Cluster expansion of a lattice gas on the close-packed bilayer: how to share the energy among clusters

The infinite close-packed bilayer consists of the integer points (x, y, z) with z = 0 or 1 and x − y ≡ z mod 3, with metric R² = x² + xy + y² + 2z². Each site has an occupation n = 0 or 1, and H = Σ V nᵢnⱼ + Σ W nᵢnⱼnₖ − Σ μ nᵢ, counting each pair once, with couplings labelled by symmetry class. W₁ acts on every image of the equilateral triangle (0,0,0), (1,1,0), (−1,2,0) (1 per site). W₂ acts on every image of the equilateral triangle (0,0,0), (1,1,0), (1,0,1) (3 per site).

class | R² | example | pairs per site
1 | 3 | (0,0,0) to (1,1,0), Δz = 0 | 3
1′ | 3 | (0,0,0) to (1,0,1), Δz = ±1 | 3/2

Bound the ground-state energy per site, E₀, for (V₁, V₁′, W₁, W₂, μ) = (4, −1, 2, −1, 3), (3, 3, −1, 1, 3) and (3, 1, 2, 1, 22).

Lower bounds given as decimals are rounded down. Gaps come from the printed bounds.

With spatial averages θ = ⟨n⟩, P = ⟨nᵢnⱼ⟩ and T = ⟨nᵢnⱼnₖ⟩, the energy per site is E = 3V₁P₁ + (3/2)V₁′P₁′ + W₁T₁ + 3W₂T₂ − μθ. If a cluster's energy ε averages to E over its symmetry images, then E₀ ≥ min ε. Equal shares divide each coefficient by the number of such terms in the cluster. Optimized shares, from a linear program, move weight between terms that are congruent under the lattice's symmetries. Consistent marginals also allow differences of congruent products that are not in H, which average to zero too. Every bound is checked exactly on all states. The clusters need not be nested, and a site's letter also stands for its value.

sites | cluster | terms in θ, P₁, P₁′, T₁, T₂ | states up to symmetry
6 | a (0,0,0), b (1,1,0), c (−1,2,0), d (1,0,1), e (−1,1,1), f (0,2,1) | 6, 6, 6, 2, 6 | 13
7 | a (1,−2,0), b (2,−1,0), c (0,0,0), d (3,0,0), e (1,1,0), f (−1,2,0), g (1,0,1) | 7, 9, 3, 3, 3 | 40
8 | a (2,−1,0), b (0,0,0), c (3,0,0), d (1,1,0), e (0,−1,1), f (−2,0,1), g (1,0,1), k (−1,1,1) | 8, 10, 5, 2, 6 | 88
10 | a (0,0,0), b (1,1,0), c (−1,2,0), d (2,2,0), e (0,3,0), f (1,0,1), g (−1,1,1), k (2,1,1), l (0,2,1), m (1,3,1) | 10, 14, 11, 4, 14 | 288
12 | a (2,−1,0), b (0,0,0), c (−2,1,0), d (1,1,0), e (−1,2,0), f (0,3,0), g (0,−1,1), k (1,0,1), l (−1,1,1), m (2,1,1), o (0,2,1), p (−2,3,1) | 12, 18, 12, 2, 18 | 430

The 7-site cluster can be checked by hand. The table below lists its states up to symmetry, with their sums of the terms in θ, P₁, P₁′, T₁, T₂, and their energies.
For (4, −1, 2, −1, 3), equal shares for (θ, P₁, P₁′, T₁, T₂) are (−3/7, 4/3, −1/2, 2/3, −1), which gives ε₁ ≥ −31/14. Adding (13/14)g + (5/126)(a + d + f) − (22/63)(b + c + e) − (5/18)(ab + ac + bd + cf + de + ef) + (5/9)(bc + be + ce), which averages to 0, gives ε₁′ ≥ −7/6.
For (3, 3, −1, 1, 3), equal shares are (−3/7, 1, 3/2, −1/3, 1), which gives ε₂ ≥ −12/7. Adding −(9/28)g + (3/7)(a + d + f) − (9/28)(b + c + e), which averages to 0, gives ε₂′ ≥ −3/4.
For (3, 1, 2, 1, 22), equal shares are (−22/7, 1, 1/2, 2/3, 1), which gives ε₃ ≥ −185/14. Adding (8/7)g + (151/126)(a + d + f) − (199/126)(b + c + e) − (5/36)(ab + ac + bd + cf + de + ef) + (5/18)(bc + be + ce), which averages to 0, gives ε₃′ ≥ −31/3.

abcdefg | sums of its terms | 42ε₁ | 18ε₁′ | 42ε₂ | 12ε₂′ | 42ε₃ | 36ε₃′
0000000 | 0, 0, 0, 0, 0 | 0 | 0 | 0 | 0 | 0 | 0
0000001 | 1, 0, 0, 0, 0 | −18 | 9 | −18 | −9 | −132 | −72
0000010 | 1, 0, 0, 0, 0 | −18 | −7 | −18 | 0 | −132 | −70
0000011 | 2, 0, 0, 0, 0 | −36 | 2 | −36 | −9 | −264 | −142
0000100 | 1, 0, 0, 0, 0 | −18 | −14 | −18 | −9 | −132 | −170
0000101 | 2, 0, 1, 0, 0 | −57 | −14 | 27 | 0 | −243 | −224
0000110 | 2, 1, 0, 0, 0 | 20 | −2 | 6 | 3 | −222 | −209
0000111 | 3, 1, 1, 0, 0 | −19 | −2 | 51 | 12 | −333 | −263
0001010 | 2, 0, 0, 0, 0 | −36 | −14 | −36 | 0 | −264 | −140
0001011 | 3, 0, 0, 0, 0 | −54 | −5 | −54 | −9 | −396 | −212
0001110 | 3, 2, 0, 0, 0 | 58 | 10 | 30 | 15 | −312 | −248
0001111 | 4, 2, 1, 0, 0 | 19 | 10 | 75 | 24 | −423 | −302
0010100 | 2, 1, 0, 0, 0 | 20 | 6 | 6 | −6 | −222 | −294
0010101 | 3, 1, 2, 0, 1 | −82 | −21 | 156 | 33 | −270 | −294
0010110 | 3, 3, 0, 1, 0 | 142 | 49 | 58 | 14 | −242 | −278
0010111 | 4, 3, 2, 1, 1 | 40 | 22 | 208 | 53 | −290 | −278
0011000 | 2, 0, 0, 0, 0 | −36 | −21 | −36 | −9 | −264 | −240
0011001 | 3, 0, 1, 0, 0 | −75 | −21 | 9 | 0 | −375 | −294
0011010 | 3, 1, 0, 0, 0 | 2 | −9 | −12 | 3 | −354 | −279
0011011 | 4, 1, 1, 0, 0 | −37 | −9 | 33 | 12 | −465 | −333
0011100 | 3, 2, 0, 0, 0 | 58 | 18 | 30 | 6 | −312 | −333
0011101 | 4, 2, 2, 0, 1 | −44 | −9 | 180 | 45 | −360 | −333
0011110 | 4, 4, 0, 1, 0 | 180 | 61 | 82 | 26 | −332 | −317
0011111 | 5, 4, 2, 1, 1 | 78 | 34 | 232 | 65 | −380 | −317
0110100 | 3, 3, 0, 0, 0 | 114 | 60 | 72 | 9 | −270 | −372
0110101 | 4, 3, 3, 0, 3 | −93 | −12 | 369 | 90 | −213 | −282
0110110 | 4, 5, 0, 1, 0 | 236 | 103 | 124 | 29 | −290 | −356
0110111 | 5, 5, 3, 1, 3 | 29 | 31 | 421 | 110 | −233 | −266
0111010 | 4, 3, 0, 0, 0 | 96 | 30 | 54 | 18 | −402 | −372
0111011 | 5, 3, 2, 0, 1 | −6 | 3 | 204 | 57 | −450 | −372
0111110 | 5, 7, 0, 2, 0 | 358 | 146 | 176 | 49 | −310 | −340
0111111 | 6, 7, 3, 2, 3 | 151 | 74 | 473 | 130 | −253 | −250
1001010 | 3, 0, 0, 0, 0 | −54 | −21 | −54 | 0 | −396 | −210
1001011 | 4, 0, 0, 0, 0 | −72 | −12 | −72 | −9 | −528 | −282
1001110 | 4, 2, 0, 0, 0 | 40 | 3 | 12 | 15 | −444 | −318
1001111 | 5, 2, 1, 0, 0 | 1 | 3 | 57 | 24 | −555 | −372
1011110 | 5, 5, 0, 1, 0 | 218 | 73 | 106 | 38 | −422 | −356
1011111 | 6, 5, 2, 1, 1 | 116 | 46 | 256 | 77 | −470 | −356
1111110 | 6, 9, 0, 3, 0 | 480 | 189 | 228 | 69 | −330 | −324
1111111 | 7, 9, 3, 3, 3 | 273 | 117 | 525 | 150 | −273 | −234

For (4, −1, 2, −1, 3), take particles only where x + y ≡ 0 mod 3 (6-site cell). Its moments (θ, P₁, P₁′, T₁, T₂) are (1/3, 0, 1/9, 0, 0), so E₀ ≤ −7/6. The table gives a lowest state of each cluster under equal shares, and its lower bounds. Gaps, in brackets, are relative to the ordering energy (a uniformly random configuration’s energy minus this one’s), 1 + 7/6 = 13/6. Consistent marginals gain nothing over optimized shares on these clusters. An entry “same” repeats the bound to its left.

sites | lowest state | equal | optimized
6 | 001001 | −5/4 (3.8%) | same
7 | 0110101 | −31/14 (48%) | −7/6
8 | 01100110 | −9/5 (29%) | −7/6
10 | 0011001001 | −81/55 (14%) | −7/6
12 | 101001100101 | −3/2 (15%) | −7/6

So E₀ = −7/6. On 7 sites equal shares pick 0110101, which, averaged over the cluster's symmetries, gives ⟨bc⟩ = 1 but ⟨ab⟩ = 0, although these are congruent.

For (3, 3, −1, 1, 3), take particles only at (0,0,0), (0,2,1), with periods (2,2,0), (−2,4,0) (8-site cell). Its moments are (1/4, 0, 0, 0, 0), so E₀ ≤ −3/4. Gaps, in brackets, are relative to the ordering energy, 17/8 + 3/4 = 23/8. Consistent marginals gain nothing over optimized shares on these clusters.

sites | lowest state | equal | optimized
6 | 001100 | −1 (8.7%) | same
7 | 1001011 | −12/7 (34%) | −3/4
8 | 00100110 | −9/8 (13%) | −3/4
10 | 0000101100 | −9/10 (5.2%) | −3/4
12 | 101001100101 | −3/2 (26%) | −3/4

So E₀ = −3/4. On 7 sites equal shares pick 1001011, which gives ⟨b⟩ = 0 but ⟨g⟩ = 1.

For (3, 1, 2, 1, 22), take vacancies only where y ≡ 0 mod 3 (6-site cell). Its moments are (2/3, 1/3, 4/9, 0, 2/9), so E₀ ≤ −31/3. Gaps, in brackets, are relative to the ordering energy, −31/4 + 31/3 = 31/12. Consistent marginals gain nothing over optimized shares on these clusters.

sites | lowest state | equal | optimized
6 | 011110 | −67/6 (32%) | same
7 | 1001111 | −185/14 (112%) | −31/3
8 | 01110111 | −11 (26%) | −31/3
10 | 1011111101 | −12.068 (67%) | −31/3
12 | 101011110101 | −149/12 (81%) | −31/3

So E₀ = −31/3.

The linear programs for the two largest clusters took 0.1 s on 10 sites and 0.2 s on 12 sites.